# A lower bound from local energies: 6 electrons in 4 orbitals of the acetaldehyde enolate with its H4–C1–C2–O dihedral at 135°

The acetaldehyde enolate (C₂H₃O⁻, SMILES C=C[O-], with its heavy atoms numbered from the left), turned about its C1–C2 bond so that the dihedral H4–C1–C2–O is 135° (from 180°). Bond lengths in Å: C1–C2 1.35; C2–O 1.26. We keep 6 electrons in 4 atom-centred combinations of RHF/6-31G* orbitals, and freeze the other 18. They are 1 = p(C2), 2 = p(O), 3 = p′(O), 4 = p(C1). Only the Coulomb integrals (pp|qq) and the larger exchange integrals (pq|pq) are kept, and the mean field of the others is included in h. Off-diagonal elements of h that are smaller than 20 millihartree are dropped.

H = Σ h_pq E_pq + ½ Σ (pq|rs) (E_pq E_rs − δ_qr E_ps), where E_pq = a†_p↑ a_q↑ + a†_p↓ a_q↓. It is defined by these rounded integrals, in units of 10 millihartree, with h_pq = h_qp and (pq|rs) = (qp|rs) = (rs|pq). Any others are zero.
h11 = −184, h22 = −265, h33 = −264, h44 = −143, h12 = −17, h13 = −2, h14 = −13, h24 = 3
(11|11) = 63, (11|22) = 37, (11|33) = 36, (11|44) = 33, (22|22) = 77, (22|33) = 68, (22|44) = 22, (33|33) = 73, (33|44) = 22, (44|44) = 56
(23|23) = 4

Proved bounds are rounded outwards, and the gaps between them come from the printed numbers. Means, estimates and other approximate numbers below are rounded one at a time, so a list of them can miss its exact total in the last digit, and one that shows as zero may just be small. The bounds and gains that are used to compare choices come from unrounded coefficients, so a proof with rounded ones can differ from them. Choices that are combined are tuned again together, so their gains do not simply add.

The aim is to bound the lowest energy E with three up and three down electrons from below, using only a guess at the sizes of the ground state's amplitudes.

## A trial state

For an upper bound use a Gutzwiller state ψ. Start from the determinant with these molecular orbitals, given as unnormalized combinations of orbitals 1 to 4:
two electrons in each of (7, 20, 0, −2), (1, 0, 20, 0) and (8, −1, 0, 20)
Expand it in occupations of the original orbitals, and multiply each term by g_p for every doubly occupied p, with g = (0.9, 0.6, 0.9, 0.55).
Let z1 be the number of electrons in orbital 1 minus one, m1 its up electrons minus its down electrons, and so on. Summing exactly over the determinants of ψ gives, after rounding,
⟨z⟩ ≈ (−0.13, 0.62, 1.00, 0.51)
⟨z²⟩ ≈ (0.43, 0.65, 1.00, 0.56)
The off-diagonal elements of h contribute −43.20 to its energy and the rest of H −695.79, both rounded up, so E ≤ −738.99.

## One square for each pair of determinants

Choose any positive number u_I for each determinant I. If H connects I and J by the element t, take the vector v = u_J |I⟩ ± u_I |J⟩, with the sign of t. The nonnegative operator |t| v v†/(u_I u_J) has that same element, and has |t| u_J/u_I and |t| u_I/u_J on its diagonal. Subtracting one of these for every such pair leaves a diagonal operator, with the values
e_I = H_II − Σ_J |H_IJ| u_J/u_I, summed over J ≠ I.
So E is at least the lowest of these local energies, which is Barta's inequality. The off-diagonal elements of H are the h_pq, for an electron that moves between p and q, and the exchange integrals (pq|pq), for two opposite spins that change places or a pair that moves. Measure the local energies from −704, the lowest H_II, and write a determinant by what each orbital holds.

Taking every u = 1 gives Gershgorin's bound.

The lowest local energies are those of these determinants, and of any with the same sum:
|↑22↓⟩: 0 − 2·13 − 17 − 3 − 2 = −48
|0222⟩: 6 − 2·17 − 2·13 − 2·2 = −58
|↑↓22⟩: 9 − 2·17 − 13 − 3 − 2 = −43
So E ≥ −704 − 58 = −762. The mean local energy, weighted by u², is about −5.44.
That mean is the energy of u itself when the signs are ignored, so no choice of u can give a bound above it.

## Improving the guess

Raising u for a determinant raises its own local energy and lowers its neighbours'. So u should grow where the local energy is lowest. Take u to be a product of factors g^f, like a Jastrow factor, where each f is a simple function of the occupations. These are the families to try:
- each orbital's charge: z1, z2, z3, z4
- Gutzwiller factors: z1², z2², z3², z4²
- spins across the strong hops: m1 m2, m1 m4
- charges across the strong hops: z1 z2, z1 z4
- both ends of a strong hop charged: z1² z2², z1² z4²
- other pairs of charges: z1 z3, z2 z3, z2 z4, z3 z4
- other coupled spins: m1 m3, m2 m3, m2 m4
A family is promising if it accounts for much of the variation in the local energy. So each round shows the share of its variance, weighted by u², that a least-squares fit gains from the family. But the bound depends only on the lowest local energies, so a family helps only if it tells those determinants from their neighbours. The last column is the lowest local energy with that family added, when all the g are tuned to make it highest (computed, not proved). We take the best by that column, for up to four rounds. After each choice we tune the g with a preference for values near 1, round them, and then adjust them in steps of 0.01 to raise the bound. That preference, as well as the rounding, can leave the bound below the value in the table.

## Round 1

| family | share of the variance | lowest local energy |
| --- | --- | --- |
| each orbital's charge | 84% | −41.3 |
| Gutzwiller factors | 58% | −44.0 |
| spins across the strong hops | 35% | −51.3 |
| charges across the strong hops | 63% | −48.4 |
| both ends of a strong hop charged | 42% | −50.4 |
| other pairs of charges | 82% | −39.7 |
| other coupled spins | 28% | −55.1 |

Take other pairs of charges. Tuning, rounding and adjusting the g gives
u = 1.38^(z1 z3) · 2.42^(z2 z3) · 0.81^(z2 z4) · 2.14^(z3 z4)

The lowest local energies are those of these determinants, and of any with the same sum, where the ratios are shown rounded:
|↑22↓⟩: 0 − 13·1.2561 − 13·0.7961 − 17·0.5702 − 3·0.8843 − 2·0.4132 ≈ −39.85
|0222⟩: 6 − 34·0.704 − 26·0.796 − 4·0.266 ≈ −39.70
|↑↓22⟩: 9 − 17·1.4204 − 17·0.7040 − 13·0.6449 − 3·1.1308 − 2·0.4673 ≈ −39.83
So E ≥ −704 − 39.86 = −743.86. The mean local energy, weighted by u², is about −26.35.

## Round 2

| family | share of the variance | lowest local energy |
| --- | --- | --- |
| each orbital's charge | 9% | −39.1 |
| Gutzwiller factors | 25% | −35.1 |
| spins across the strong hops | 24% | −35.6 |
| charges across the strong hops | 24% | −35.7 |
| both ends of a strong hop charged | 29% | −35.7 |
| other coupled spins | 8% | −39.4 |

Take Gutzwiller factors. Tuning, rounding and adjusting the g gives
u = 0.97^(z1 z3) · 1.89^(z2 z3) · 1.09^(z2 z4) · 1.71^(z3 z4) · 0.91^(z1²) · 0.8^(z2²) · 2.54^(z3²) · 0.78^(z4²)

The lowest local energies are those of these determinants, and of any with the same sum, where the ratios are shown rounded:
|0222⟩: 6 − 34·0.6468 − 26·0.7332 − 4·0.1298 ≈ −35.57
|↑↓22⟩: 9 − 17·1.5461 − 13·0.6618 − 17·0.3428 − 3·1.1336 − 2·0.2095 ≈ −35.53
|↑2↓2⟩: 13 − 17·1.044 − 2·7.701 − 13·1.070 − 2·0.737 ≈ −35.53
So E ≥ −704 − 35.58 = −739.58. The mean local energy, weighted by u², is about −33.89.

## Round 3

| family | share of the variance | lowest local energy |
| --- | --- | --- |
| each orbital's charge | 8% | −35.0 |
| spins across the strong hops | 8% | −35.0 |
| charges across the strong hops | 8% | −35.0 |
| both ends of a strong hop charged | 8% | −35.0 |
| other coupled spins | 8% | −35.0 |

None of these beats the previous table's best by more than 2 millihartree, so stop.

## Where the slack is

The bound is about 0.59 below the upper bound. In ψ the squares account for 0.23 of that, and local energies above the lowest for 0.35. Rounding accounts for the remaining 0.01. A perfect u would make all the local energies equal, and give about −739.05 (computed, not proved), which is the lowest energy if every off-diagonal element of H is made negative. The rest of the way to E is the price of ignoring the signs, which can't all be favourable around every loop of moves.

## Result

So −739.58 ≤ E ≤ −738.99 is proved for this Hamiltonian. The window is 0.59 wide (about 5.9 millihartree). Diagonalizing in floating point gives E ≈ −739.04, which isn't part of the proof.

# The same method for two Ge–H σ bonds of germane

Germane (GeH₄, SMILES [GeH4]). Bond lengths in Å: Ge–H4, Ge–H5 1.48. We keep 4 electrons in 4 atom-centred combinations of RHF/def2-SVP orbitals, and freeze the other 32. They are 1 = sp(Ge→H4), 2 = s(H4), 3 = sp(Ge→H5), 4 = s(H5). Only the Coulomb integrals (pp|qq) and the larger exchange integrals (pq|pq) are kept, and the mean field of the others is included in h. Off-diagonal elements of h that are smaller than 30 millihartree are dropped.

H = Σ h_pq E_pq + ½ Σ (pq|rs) (E_pq E_rs − δ_qr E_ps), where E_pq = a†_p↑ a_q↑ + a†_p↓ a_q↓. It is defined by these rounded integrals, in units of 10 millihartree, with h_pq = h_qp and (pq|rs) = (qp|rs) = (rs|pq). Any others are zero.
h11 = −127, h22 = −139, h33 = −127, h44 = −139, h12 = −28, h13 = −5, h14 = −4, h23 = −4, h34 = −28
(11|11) = 44, (11|22) = 38, (11|33) = 37, (11|44) = 28, (22|22) = 78, (22|33) = 28, (22|44) = 21, (33|33) = 44, (33|44) = 38, (44|44) = 78
(13|13) = 4

The aim is to bound the lowest energy E with two up and two down electrons from below, using only a guess at the sizes of the ground state's amplitudes.

## A trial state

For an upper bound use a Gutzwiller state ψ. Start from the determinant with these molecular orbitals, given as unnormalized combinations of orbitals 1 to 4:
two electrons in each of (36, 50, 2, −1) and (2, −1, 36, 50)
Expand it in occupations of the original orbitals, and multiply each term by g_p for every doubly occupied p, with g = (1, 0.65, 1, 0.65).
Summing exactly over the determinants of ψ gives, after rounding,
⟨z⟩ ≈ (−0.09, 0.09, −0.09, 0.09)
⟨z²⟩ ≈ (0.40, 0.40, 0.40, 0.40)
The off-diagonal elements of h contribute −109.58566 to its energy and the rest of H −327.12439, both rounded up, so E ≤ −436.71.

## One square for each pair of determinants

The off-diagonal elements of H are the h_pq, for an electron that moves between p and q, and the exchange integrals (pq|pq), for two opposite spins that change places or a pair that moves. Measure the local energies from −346, the lowest H_II, and write a determinant by what each orbital holds.

Taking every u = 1 gives Gershgorin's bound.

The lowest local energies are those of these determinants, and of any with the same sum:
|↑↓↑↓⟩: 0 − 4·28 − 4·4 = −128
|↑↓↓↑⟩: 4 − 4·28 − 2·5 − 4 = −122
|02↑↓⟩: 16 − 4·28 − 2·4 − 5 = −109
So E ≥ −346 − 128 = −474. The mean local energy, weighted by u², is about −61.78.

## Improving the guess

Take u to be a product of factors g^f, like a Jastrow factor, where each f is a simple function of the occupations. These are the families to try:
- each orbital's charge: z1, z2, z3, z4
- Gutzwiller factors: z1², z2², z3², z4²
- spins across the strong hops: m1 m2, m3 m4
- charges across the strong hops: z1 z2, z3 z4
- both ends of a strong hop charged: z1² z2², z3² z4²
- other pairs of charges: z1 z3, z1 z4, z2 z3, z2 z4
- other coupled spins: m1 m3, m1 m4, m2 m3
The last column is the lowest local energy with that family added, when all the g are tuned to make it highest (computed, not proved).

## Round 1

| family | share of the variance | lowest local energy |
| --- | --- | --- |
| each orbital's charge | 3% | −128.0 |
| Gutzwiller factors | 21% | −113.9 |
| spins across the strong hops | 44% | −112.1 |
| charges across the strong hops | 41% | −115.8 |
| both ends of a strong hop charged | 0% | −115.8 |
| other pairs of charges | 76% | −120.1 |
| other coupled spins | 22% | −120.8 |

Take spins across the strong hops. Tuning, rounding and adjusting the g gives
u = 0.89^(m1 m2) · 0.89^(m3 m4)

The lowest local energies are those of these determinants, and of any with the same sum, where the ratios are shown rounded:
|↑↓↑↓⟩: 0 − 112·0.890 − 16·0.792 ≈ −112.35
|02↑↓⟩: 16 − 56·1.1236 − 69·0.8900 ≈ −108.33
|0202⟩: 30 − 112·1.1236 − 16·1.0000 ≈ −111.84
So E ≥ −346 − 112.36 = −458.36. The mean local energy, weighted by u², is about −67.63.

## Round 2

| family | share of the variance | lowest local energy |
| --- | --- | --- |
| each orbital's charge | 3% | −104.4 |
| Gutzwiller factors | 8% | −107.8 |
| charges across the strong hops | 41% | −104.2 |
| both ends of a strong hop charged | 0% | −104.2 |
| other pairs of charges | 57% | −103.4 |
| other coupled spins | 2% | −107.3 |

Take other pairs of charges. Tuning, rounding and adjusting the g gives
u = 0.86^(m1 m2) · 0.86^(m3 m4) · 1.65^(z1 z3) · 1.79^(z1 z4) · 1.8^(z2 z3) · 2.04^(z2 z4)

The lowest local energies are those of these determinants, and of any with the same sum, where the ratios are shown rounded:
|↑↓02⟩: 16 − 56·1.16279 − 28·0.89844 − 28·0.82321 − 5·0.48045 − 4·0.52121 − 4·0.42157 ≈ −103.50
|02↑↓⟩: 16 − 56·1.163 − 28·0.898 − 28·0.823 − 5·0.478 − 4·0.521 − 4·0.422 ≈ −103.48
|0022⟩: 88 − 10·5.316 − 8·6.059 − 8·6.025 − 4·10.381 ≈ −103.36
So E ≥ −346 − 103.5 = −449.5. The mean local energy, weighted by u², is about −86.15.

## Round 3

| family | share of the variance | lowest local energy |
| --- | --- | --- |
| each orbital's charge | 13% | −97.2 |
| Gutzwiller factors | 12% | −100.9 |
| charges across the strong hops | 12% | −100.9 |
| both ends of a strong hop charged | 13% | −99.8 |
| other coupled spins | 12% | −100.6 |

Take each orbital's charge. Tuning, rounding and adjusting the g gives
u = 0.82^(m1 m2) · 0.81^(m3 m4) · 1.03^(z1 z3) · 1.85^(z1 z4) · 1.85^(z2 z3) · 3.37^(z2 z4) · 0.94^(z1) · 1.06^(z2) · 0.94^(z3) · 1.06^(z4)

The lowest local energies are those of these determinants, and of any with the same sum, where the ratios are shown rounded:
|↑↓↑↓⟩: 0 − 28·0.9247 − 28·0.9134 − 28·0.7272 − 28·0.7183 − 8·0.4049 − 8·0.3184 ≈ −97.73
|0202⟩: 30 − 56·1.0795 − 56·1.0663 − 16·0.4726 ≈ −97.73
|0022⟩: 88 − 8·7.241 − 4·11.714 − 8·5.695 − 10·3.525 ≈ −97.59
So E ≥ −346 − 97.73 = −443.73. The mean local energy, weighted by u², is about −87.06.

## Round 4

| family | share of the variance | lowest local energy |
| --- | --- | --- |
| Gutzwiller factors | 16% | −95.5 |
| charges across the strong hops | 16% | −95.5 |
| both ends of a strong hop charged | 16% | −94.3 |
| other coupled spins | 16% | −94.2 |

Take other coupled spins. Tuning, rounding and adjusting the g gives
u = 0.82^(m1 m2) · 0.82^(m3 m4) · 2.47^(z1 z3) · 1.93^(z1 z4) · 1.93^(z2 z3) · 1.52^(z2 z4) · 0.94^(z1) · 1.07^(z2) · 0.94^(z3) · 1.07^(z4) · 2.08^(m1 m3) · 1.42^(m1 m4) · 1.43^(m2 m3)

The lowest local energies are those of these determinants, and of any with the same sum, where the ratios are shown rounded:
|↑↑↓↓⟩: 4 − 4·9.120 − 10·2.543 − 4·2.609 − 4·2.591 − 4·2.014 − 4·1.999 ≈ −94.76
|0220⟩: 48 − 56·1.399 − 56·1.080 − 10·0.319 − 4·0.072 ≈ −94.30
|2020⟩: 66 − 112·1.37726 − 8·0.41208 − 8·0.40920 ≈ −94.82
So E ≥ −346 − 94.83 = −440.83. The mean local energy, weighted by u², is about −92.42.

## Where the slack is

The bound is about 4.12 below the upper bound. In ψ the squares account for 3.31 of that, and local energies above the lowest for 0.81. A perfect u would make all the local energies equal, and give about −438.97 (computed, not proved), which is the lowest energy if every off-diagonal element of H is made negative. The rest of the way to E is the price of ignoring the signs, which can't all be favourable around every loop of moves.

## Result

So −440.83 ≤ E ≤ −436.71 is proved for this Hamiltonian. The window is 4.12 wide (about 41 millihartree). Diagonalizing in floating point gives E ≈ −436.82, which isn't part of the proof.

# The same method for one C=C bond and one lone pair of vinyl acetate with its H7–C1–C2–O3 dihedral at 65°

Vinyl acetate (C₄H₆O₂, SMILES C=COC(C)=O, with its heavy atoms numbered from the left), turned about its C1–C2 bond so that the dihedral H7–C1–C2–O3 is 65° (from 0°). Bond lengths in Å: C1–C2 1.32. We keep 6 electrons in 5 atom-centred combinations of RHF/6-31G* orbitals, and freeze the other 40. They are 1 = sp(C1→C2), 2 = sp(C2→C1), 3 = p(O3), 4 = p(C1), 5 = p(C2). Only the Coulomb integrals (pp|qq) and the larger exchange integrals (pq|pq) are kept, and the mean field of the others is included in h. Off-diagonal elements of h that are smaller than 20 millihartree are dropped.

H = Σ h_pq E_pq + ½ Σ (pq|rs) (E_pq E_rs − δ_qr E_ps), where E_pq = a†_p↑ a_q↑ + a†_p↓ a_q↓. It is defined by these rounded integrals, in units of 10 millihartree, with h_pq = h_qp and (pq|rs) = (qp|rs) = (rs|pq). Any others are zero.
h11 = −247, h22 = −266, h33 = −238, h44 = −214, h55 = −239, h12 = −63, h34 = 3, h35 = −13, h45 = −14
(11|11) = 84, (11|22) = 57, (11|33) = 24, (11|44) = 61, (11|55) = 42, (22|22) = 87, (22|33) = 32, (22|44) = 41, (22|55) = 64, (33|33) = 74, (33|44) = 22, (33|55) = 34, (44|44) = 59, (44|55) = 34, (55|55) = 63
(14|14) = 7, (25|25) = 8

The aim is to bound the lowest energy E with three up and three down electrons from below, using only a guess at the sizes of the ground state's amplitudes.

## A trial state

For an upper bound use a Gutzwiller state ψ. Start from the determinant with these molecular orbitals, given as unnormalized combinations of orbitals 1 to 5:
two electrons in each of (19, 20, 0, 0, 0), (0, 0, 20, −2, 3) and (0, 0, 0, 20, 13)
Expand it in occupations of the original orbitals, and multiply each term by g_p for every doubly occupied p, with g = (0.9, 0.9, 0.75, 0.5, 0.85).
Summing exactly over the determinants of ψ gives, after rounding,
⟨z⟩ ≈ (−0.05, 0.05, 0.93, 0.12, −0.05)
⟨z²⟩ ≈ (0.45, 0.45, 0.93, 0.32, 0.33)
The off-diagonal elements of h contribute −158.35 to its energy and the rest of H −829.07, both rounded up, so E ≤ −987.42.

## One square for each pair of determinants

The off-diagonal elements of H are the h_pq, for an electron that moves between p and q, and the exchange integrals (pq|pq), for two opposite spins that change places or a pair that moves. Measure the local energies from −860, the lowest H_II, and write a determinant by what each orbital holds.

Taking every u = 1 gives Gershgorin's bound.

The lowest local energies are those of these determinants, and of any with the same sum:
|↑↓2↑↓⟩: 0 − 2·63 − 2·14 − 13 − 3 = −170
|↑↓2↓↑⟩: 15 − 2·63 − 2·14 − 13 − 8 − 7 − 3 = −170
|02220⟩: 24 − 2·63 − 2·14 − 2·13 − 8 − 7 = −171
So E ≥ −860 − 171 = −1031. The mean local energy, weighted by u², is about −36.16.

## Improving the guess

Take u to be a product of factors g^f, like a Jastrow factor, where each f is a simple function of the occupations. These are the families to try:
- each orbital's charge: z1, z2, z3, z4, z5
- Gutzwiller factors: z1², z2², z3², z4², z5²
- spins across the strong hops: m1 m2
- charges across the strong hops: z1 z2
- both ends of a strong hop charged: z1² z2²
- other pairs of charges: z1 z4, z1 z5, z2 z4, z2 z5, z3 z5
- other coupled spins: m1 m4, m2 m5, m3 m4, m3 m5, m4 m5
The last column is the lowest local energy with that family added, when all the g are tuned to make it highest (computed, not proved).

## Round 1

| family | share of the variance | lowest local energy |
| --- | --- | --- |
| each orbital's charge | 58% | −157.8 |
| Gutzwiller factors | 8% | −157.0 |
| spins across the strong hops | 21% | −170.6 |
| charges across the strong hops | 30% | −170.4 |
| both ends of a strong hop charged | 1% | −170.5 |
| other pairs of charges | 4% | −170.0 |
| other coupled spins | 8% | −159.4 |

Take Gutzwiller factors. Tuning, rounding and adjusting the g gives
u = 2.95^(z3²) · 1.08^(z4²) · 0.87^(z5²)

The lowest local energies are those of these determinants, and of any with the same sum, where the ratios are shown rounded:
|↑↓2↑↓⟩: 0 − 126·1.0000 − 28·0.9396 − 13·0.2949 − 3·0.3661 ≈ −157.24
|↑↓2↓↑⟩: 15 − 141·1.0000 − 28·0.9396 − 13·0.2949 − 3·0.3661 ≈ −157.24
|↑↓↑2↓⟩: 55 − 126·1.0000 − 26·2.5665 − 14·0.8056 − 3·2.7315 ≈ −157.20
So E ≥ −860 − 157.25 = −1017.25. The mean local energy, weighted by u², is about −28.35.

## Round 2

| family | share of the variance | lowest local energy |
| --- | --- | --- |
| each orbital's charge | 65% | −151.4 |
| spins across the strong hops | 10% | −157.0 |
| charges across the strong hops | 34% | −150.8 |
| both ends of a strong hop charged | 4% | −157.0 |
| other pairs of charges | 12% | −135.3 |
| other coupled spins | 10% | −153.8 |

Take other pairs of charges. Tuning, rounding and adjusting the g gives
u = 0.94^(z1²) · 0.93^(z2²) · 2.35^(z3²) · 0.92^(z4²) · 0.76^(z5²) · 1.55^(z1 z4) · 1.67^(z1 z5) · 1.8^(z2 z4) · 1.6^(z2 z5) · 0.83^(z3 z5)

The lowest local energies are those of these determinants, and of any with the same sum, where the ratios are shown rounded:
|↑↓2↑↓⟩: 0 − 126·0.8742 − 14·0.8424 − 14·0.5803 − 13·0.3234 − 3·0.3915 ≈ −135.45
|↑↓2↓↑⟩: 15 − 126·0.8742 − 15·1.0000 − 14·0.8424 − 14·0.5803 − 13·0.3234 − 3·0.3915 ≈ −135.45
|02↑2↓⟩: 63 − 126·0.9850 − 13·2.2459 − 13·2.0616 − 14·0.6815 − 3·2.1996 − 7·0.3086 ≈ −135.41
So E ≥ −860 − 135.45 = −995.45. The mean local energy, weighted by u², is about 3.04.

## Round 3

| family | share of the variance | lowest local energy |
| --- | --- | --- |
| each orbital's charge | 44% | −133.0 |
| spins across the strong hops | 9% | −135.3 |
| charges across the strong hops | 36% | −135.2 |
| both ends of a strong hop charged | 7% | −135.3 |
| other coupled spins | 10% | −131.6 |

Take other coupled spins. Tuning, rounding and adjusting the g gives
u = 0.93^(z1²) · 0.96^(z2²) · 2.35^(z3²) · 1.59^(z4²) · 1.25^(z5²) · 1.65^(z1 z4) · 1.56^(z1 z5) · 1.92^(z2 z4) · 1.49^(z2 z5) · 0.83^(z3 z5) · 1.03^(m1 m4) · 1.02^(m2 m5) · 0.57^(m3 m4) · 0.6^(m3 m5) · 0.35^(m4 m5)

The lowest local energies are those of these determinants, and of any with the same sum, where the ratios are shown rounded:
|00222⟩: 34 − 8·13.0225 − 7·8.9712 ≈ −132.98
|2↑↑↓↓⟩: 81 − 13·5.5028 − 63·1.0222 − 13·2.2612 − 8·2.9388 − 3·6.0243 − 3·2.2128 ≈ −132.55
|02202⟩: 102 − 126·1.3646 − 28·2.1101 − 6·0.6583 ≈ −132.97
So E ≥ −860 − 132.98 = −992.98. The mean local energy, weighted by u², is about −26.92.

## Round 4

| family | share of the variance | lowest local energy |
| --- | --- | --- |
| each orbital's charge | 54% | −129.4 |
| spins across the strong hops | 0% | −131.6 |
| charges across the strong hops | 45% | −131.6 |
| both ends of a strong hop charged | 1% | −131.6 |

Take each orbital's charge. Tuning, rounding and adjusting the g gives
u = 0.94^(z1²) · 0.95^(z2²) · 0.89^(z3²) · 1.3^(z4²) · 1.49^(z5²) · 1.54^(z1 z4) · 1.82^(z1 z5) · 1.76^(z2 z4) · 1.72^(z2 z5) · 1.03^(z3 z5) · 1.02^(m1 m4) · 1.03^(m2 m5) · 0.67^(m3 m4) · 0.75^(m3 m5) · 0.35^(m4 m5) · 0.82^(z1) · 0.83^(z2) · 2.3^(z3) · 0.89^(z4) · 0.72^(z5)

The lowest local energies are those of these determinants, and of any with the same sum, where the ratios are shown rounded:
|20202⟩: 33 − 126·0.9373 − 28·1.4638 − 6·0.4241 − 8·0.1221 − 7·0.1148 ≈ −130.41
|202↑↓⟩: 36 − 63·1.1908 − 63·1.0789 − 14·0.6831 − 14·0.6728 − 13·0.2897 − 3·0.2308 ≈ −130.43
|↑↓↓2↑⟩: 63 − 63·1.0640 − 63·0.7951 − 13·3.1771 − 14·1.0905 − 3·3.7169 − 8·0.5625 − 13·0.3113 ≈ −130.39
So E ≥ −860 − 130.44 = −990.44. The mean local energy, weighted by u², is about −108.00.

## Where the slack is

The bound is about 3.02 below the upper bound. In ψ the squares account for 1.68 of that, and local energies above the lowest for 1.33. Rounding accounts for the remaining 0.01. A perfect u would give about −988.90 (computed, not proved), which is the lowest energy if every off-diagonal element of H is made negative. The rest of the way to E is the price of ignoring the signs, which can't all be favourable around every loop of moves.

## Result

So −990.44 ≤ E ≤ −987.42 is proved for this Hamiltonian. The window is 3.02 wide (about 30 millihartree). Diagonalizing in floating point gives E ≈ −988.89, which isn't part of the proof.